Intermediate Hamiltonians for a power plus a logarithm in two dimensions

In the continuum in two dimensions, H = −∇² + V(r) (ħ = 1, mass ½), with V(r) = r² − 0.2 ln r. Bound the lowest level E with m = 0 and with |m| = 1, by splitting off a solvable harmonic Hamiltonian H₀ and projecting the rest on N functions. Errors, in brackets, are relative to the kinetic energy.

Bounds are rounded outwards (lower ones down, upper ones up). Errors come from the printed numbers.

Write H = H₀ + W with W > 0. By Cauchy–Schwarz, W ≥ Σ|i⟩(B⁻¹)ᵢⱼ⟨j| for any N functions, where Bᵢⱼ = ⟨i|1/W|j⟩. Bazley takes H₀'s lowest eigenstates, so the levels are bounded below by those of an N×N matrix, but capped at the first level of H₀ that is left out. Ritz's upper bound uses ⟨i|W|j⟩ in place of B⁻¹. Integrals and eigenvalues are enclosed in interval arithmetic, and errors are measured from the middle of a validated node count's interval. The tables give that matrix's lowest eigenvalue, the cap, and the resulting bounds.

For m = 0, 2.0546987 < E < 2.0546988, with a kinetic energy near 0.952, and the next level is between 5.957214 and 5.957215, with a kinetic energy near 2.95. The base potential 0.22 + 0.64r² leaves W = −0.22 + 0.36r² − 0.2 ln r. H₀'s levels begin 1.82, 5.02 and 8.22, and its first two reduced radial functions are √r e^(−2r²/5) and (1 − 4r²/5)√r e^(−2r²/5). In the first, ⟨1/W⟩ ≈ 24.12824, whose inverse 0.0414452 replaces ⟨W⟩ ≈ 0.265407. For N = 2, with normalized functions, B ≈ [[24.12824, 16.12421], [16.12421, 13.17831]] and B⁻¹ ≈ [[0.227293, −0.278103], [−0.278103, 0.416153]].
N | matrix's lowest | cap | lower | Ritz | lower, next level
1 | 1.8614 | 5.02 | 1.861 (20%) | 2.086 (3.3%) | 5.02 (32%)
2 | 2.0246 | 8.22 | 2.024 (3.2%) | 2.05502 (0.034%) | 5.45 (17%)
3 | 2.0276 | 11.42 | 2.027 (2.9%) | 2.05497 (0.028%) | 5.922 (1.2%)
4 | 2.0353 | 14.62 | 2.035 (2.1%) | 2.05487 (0.018%) | 5.933 (0.82%)
6 | 2.0434 | 21.02 | 2.043 (1.2%) | 2.054764 (0.0069%) | 5.941 (0.55%)

Lowering the base to 0.64r² − 4.6 makes W more nearly constant, but lowers the caps. In its lowest state, ⟨1/W⟩ ≈ 0.1974834, whose inverse 5.06372 replaces ⟨W⟩ ≈ 5.08541. For N = 2, with normalized functions, B ≈ [[0.19748340, 0.011741884], [0.011741884, 0.17346122]] and B⁻¹ ≈ [[5.084179, −0.3441567], [−0.3441567, 5.788274]].
N | matrix's lowest | cap | lower | Ritz | lower, next level
1 | 2.06372 | 0.2 | 0.20 (195%) | 2.086 (3.3%) | 0.20 (195%)
2 | 2.054073 | 3.4 | 2.05407 (0.066%) | 2.05502 (0.034%) | 3.40 (87%)
3 | 2.054078 | 6.6 | 2.05407 (0.066%) | 2.05497 (0.028%) | 5.95625 (0.033%)
4 | 2.054171 | 9.8 | 2.05417 (0.056%) | 2.05487 (0.018%) | 5.95666 (0.019%)
6 | 2.054341 | 16.2 | 2.05434 (0.038%) | 2.054764 (0.0069%) | 5.95674 (0.016%)
The cap sets the lower bound on E at N = 1.
The lowered base gives the better lower bound on E at N = 2, 3, 4 and 6.

For |m| = 1, 3.95632655 < E < 3.95632656, with a kinetic energy near 1.95, and the next level is between 7.907083 and 7.907084, with a kinetic energy near 3.95. With the base 0.22 + 0.64r², H₀'s levels begin 3.42, 6.62 and 9.82, and its first two reduced radial functions are r^(3/2) e^(−2r²/5) and (1 − 2r²/5)r^(3/2) e^(−2r²/5). In the first, ⟨1/W⟩ ≈ 8.00404, whose inverse 0.124937 replaces ⟨W⟩ ≈ 0.615407. For N = 2, with normalized functions, B ≈ [[8.004035, 7.742772], [7.742772, 9.445957]] and B⁻¹ ≈ [[0.603373, −0.494580], [−0.494580, 0.511268]].
N | matrix's lowest | cap | lower | Ritz | lower, next level
1 | 3.545 | 6.62 | 3.54 (21%) | 4.036 (4.1%) | 6.62 (33%)
2 | 3.94657 | 9.82 | 3.9465 (0.50%) | 3.9579 (0.081%) | 7.20 (18%)
3 | 3.94966 | 13.02 | 3.9496 (0.34%) | 3.956358 (0.0016%) | 7.851 (1.4%)
4 | 3.95162 | 16.22 | 3.9516 (0.24%) | 3.956358 (0.0016%) | 7.8992 (0.20%)
6 | 3.95436 | 22.62 | 3.9543 (0.10%) | 3.9563362 (0.00049%) | 7.9017 (0.14%)

Lowering the base to 0.64r² − 4.6 makes W more nearly constant, but lowers the caps. In its lowest state, ⟨1/W⟩ ≈ 0.1857415, whose inverse 5.38383 replaces ⟨W⟩ ≈ 5.43541. For N = 2, with normalized functions, B ≈ [[0.1857415, 0.01698625], [0.01698625, 0.1645361]] and B⁻¹ ≈ [[5.43514, −0.561109], [−0.561109, 6.13562]].
N | matrix's lowest | cap | lower | Ritz | lower, next level
1 | 3.9838 | 1.8 | 1.80 (111%) | 4.036 (4.1%) | 1.80 (155%)
2 | 3.956026 | 5 | 3.95602 (0.016%) | 3.9579 (0.081%) | 5.00 (74%)
3 | 3.9562536 | 8.2 | 3.956253 (0.0038%) | 3.956358 (0.0016%) | 7.90639 (0.018%)
4 | 3.9562549 | 11.4 | 3.956254 (0.0037%) | 3.956358 (0.0016%) | 7.90690 (0.0046%)
6 | 3.9562899 | 17.8 | 3.956289 (0.0019%) | 3.9563362 (0.00049%) | 7.906986 (0.0025%)
The cap sets the lower bound on E at N = 1.
The lowered base gives the better lower bound on E at N = 2, 3, 4 and 6.